Finite-size gap criteria for the AKLT chain

On an infinite chain with the spin-1 states |+⟩, |0⟩, |−⟩, Ω has amplitudes ⋯A(s₁)A(s₂)⋯, where
A(+) = [[0,2], [0,0]]
A(0) = [[1,0], [0,−1]]
A(−) = [[0,0], [−1,0]]
In H = Σhᵢ, each h projects 2 adjacent sites on the kernel of their density matrix in Ω. Bound the bulk gap Δ.

All bounds are rounded outwards (lower ones down, upper ones up). The percentage width comes from the printed bounds, as does the percentage after “at least”, which is rounded down.

The entries of A(s₁)A(s₂) give the 2-site states that occur in Ω:
(1,1): −2|+−⟩ + |00⟩
(1,2): −2|+0⟩ + 2|0+⟩
(2,1): |0−⟩ − |−0⟩
(2,2): |00⟩ − 2|−+⟩
They span 4 of 9 dimensions. Products of length 2 span all 2×2 matrices and 3 sites have exactly 4 zero-energy states. So on any longer stretch those differ only by their end indices, and Ω is the infinite chain's only one. The range of h is the orthogonal complement, spanned by these orthogonal vectors (squared norms in brackets):
φ₁ = |++⟩ (1)
φ₂ = |−−⟩ (1)
φ₃ = |+0⟩ + |0+⟩ (2)
φ₄ = |+−⟩ + 2|00⟩ + |−+⟩ (6)
φ₅ = |0−⟩ + |−0⟩ (2)

H² is H plus anticommutators, and only those of overlapping terms can be negative. Projectors obey {h₁,h₂} ≥ −c(h₁ + h₂), where c² is the largest eigenvalue x < 1 of h₁h₂. Its distinct blocks with such an x above 0, with the inner products of the unnormalized vectors:
φ₁|0⟩, φ₃|+⟩ against |0⟩φ₁, |+⟩φ₃: [[0,1], [1,1]]; (4x − 1)(x − 1) = 0; x = 1/4
φ₁|−⟩, φ₃|0⟩, φ₄|+⟩ against |−⟩φ₁, |0⟩φ₃, |+⟩φ₄: [[0,0,1], [0,1,2], [1,2,1]]; (36x − 1)(4x − 1)(x − 1) = 0; x = 1/4
φ₃|−⟩, φ₄|0⟩, φ₅|+⟩ against |−⟩φ₃, |0⟩φ₄, |+⟩φ₅: [[0,1,1], [1,4,1], [1,1,0]]; (36x − 1)(4x − 1)(x − 1) = 0; x = 1/4
So c ≤ 1/2: H² ≥ (1 − 2c)H just fails.

Finite-size criteria. Let εₘ be the least nonzero level of m consecutive terms. Here ε₆ ≥ 0.3865, so for weights wⱼ the translates of (Σwⱼhⱼ)² sum to at least ε₆(Σwⱼ)²H/6, by Cauchy–Schwarz. That sum counts the products of terms n apart with weight qₙ = Σwⱼwⱼ₊ₙ. Compared with q₁H², it lacks only products of commuting terms, which are ≥ 0, and h² = h bounds its excess.
Knabe's flat weights: w = (1, 1, 1, 1, 1, 1), q = (6, 5, 4, 3, 2, 1), so 5H² + H ≥ (6²/6)·0.3865H, and Δ ≥ 0.2638.
Gosset and Mozgunov's j(m + 1 − j): w = (3, 5, 6, 6, 5, 3), q = (140, 126, 96, 61, 30, 9), so 126H² + 14H ≥ (28²/6)·0.3865H, and Δ ≥ 0.289.

The transfer map E(X) = ΣA(s)XA(s)ᵀ is [[1,4], [1,1]] on X₁₁,X₂₂ and −1 on X₁₂ (likewise transposed). From (x + 1)³(x − 3) = 0 its top eigenvalue is λ = 3, with left eigenvector L = diag(1, 2) and right R = diag(2, 1). The next in modulus is −1, so the correlation length is 0.910.

Upper bound. Superpose, with phases zˣ = e^(ikx), the states in which site x has B in place of A, where B(+) = 2e₁₂, B(0) = 0, B(−) = e₂₁ in matrix units eᵢⱼ. A term of H feels only the copies with B under it, and each φ with N ≠ 0 contributes:
φ | N = ⟨φ|BA + zAB⟩ | tr(N†LNR)/‖φ‖²
φ₃ | (−2+2z)e₁₂ | 4 − 4 cos k
φ₄ | (−2+2z)e₁₁ + (2−2z)e₂₂ | 16/3 − (16/3) cos k
φ₅ | (1−z)e₂₁ | 4 − 4 cos k
The sum 40/3 − (40/3) cos k, over λ²tr(LR) = 36, is the energy per site: 20/27 at k = π. Copies 0,1,2,3 sites apart overlap by 2/3, −4/9, 4/27, −4/81, and the Fourier sum of all overlaps is the squared norm per site, 2. So Δ ≤ 10/27. The single mode Σₓe^(ikx)(Oₓ − ⟨O⟩)Ω with O = Sᶻ and k = π gives 10/27. Optimizing B on 1, 2, 3, 4, 5 sites (8, 24, 72, 216, 648 parameters, 2 s) gives Δ ≤ 10/27, 0.35064, 0.35017, 0.35013, 0.35013 at k = π.

The lower bounds from each length follow. A semidefinite program also finds a γ for which H² − γH splits into positive m-term pieces and positive distant products, so Δ ≥ γ.
m | largest matrix | εₘ ≥ | Knabe | Gosset–Mozgunov | unknowns in the program | γ | seconds
2 | 7 | 1/2 | none | none | 5 | none | 0.01
3 | 19 | 0.4489 | 0.173 | 0.206 | 59 | 0.293 | 0.04
4 | 51 | 0.4132 | 0.2176 | 0.253 | 525 | 0.3480 | 0.2
5 | 141 | 0.3984 | 0.248 | 0.2795 | 4407 | 0.34976 | 19
6 | 393 | 0.3865 | 0.2638 | 0.289 | – | not run | 0.5

So 0.34976 ≤ Δ ≤ 0.35013, a width of 0.11% of the upper bound. The level ε₆ exceeds Δ by at least 10%.

Multiplying A(0) by t and rebuilding h gives these brackets, from γ on 4 terms and B on 4 sites:
t | correlation length | Δ
1/3 | 8.99 | 0.00614 to 0.00616
1/2 | 3.98 | 0.0305 to 0.0307
1 | 0.910 | 0.348 to 0.351
2 | 2.47 | 0.0583 to 0.0755
3 | 4.98 | 0.0121 to 0.0198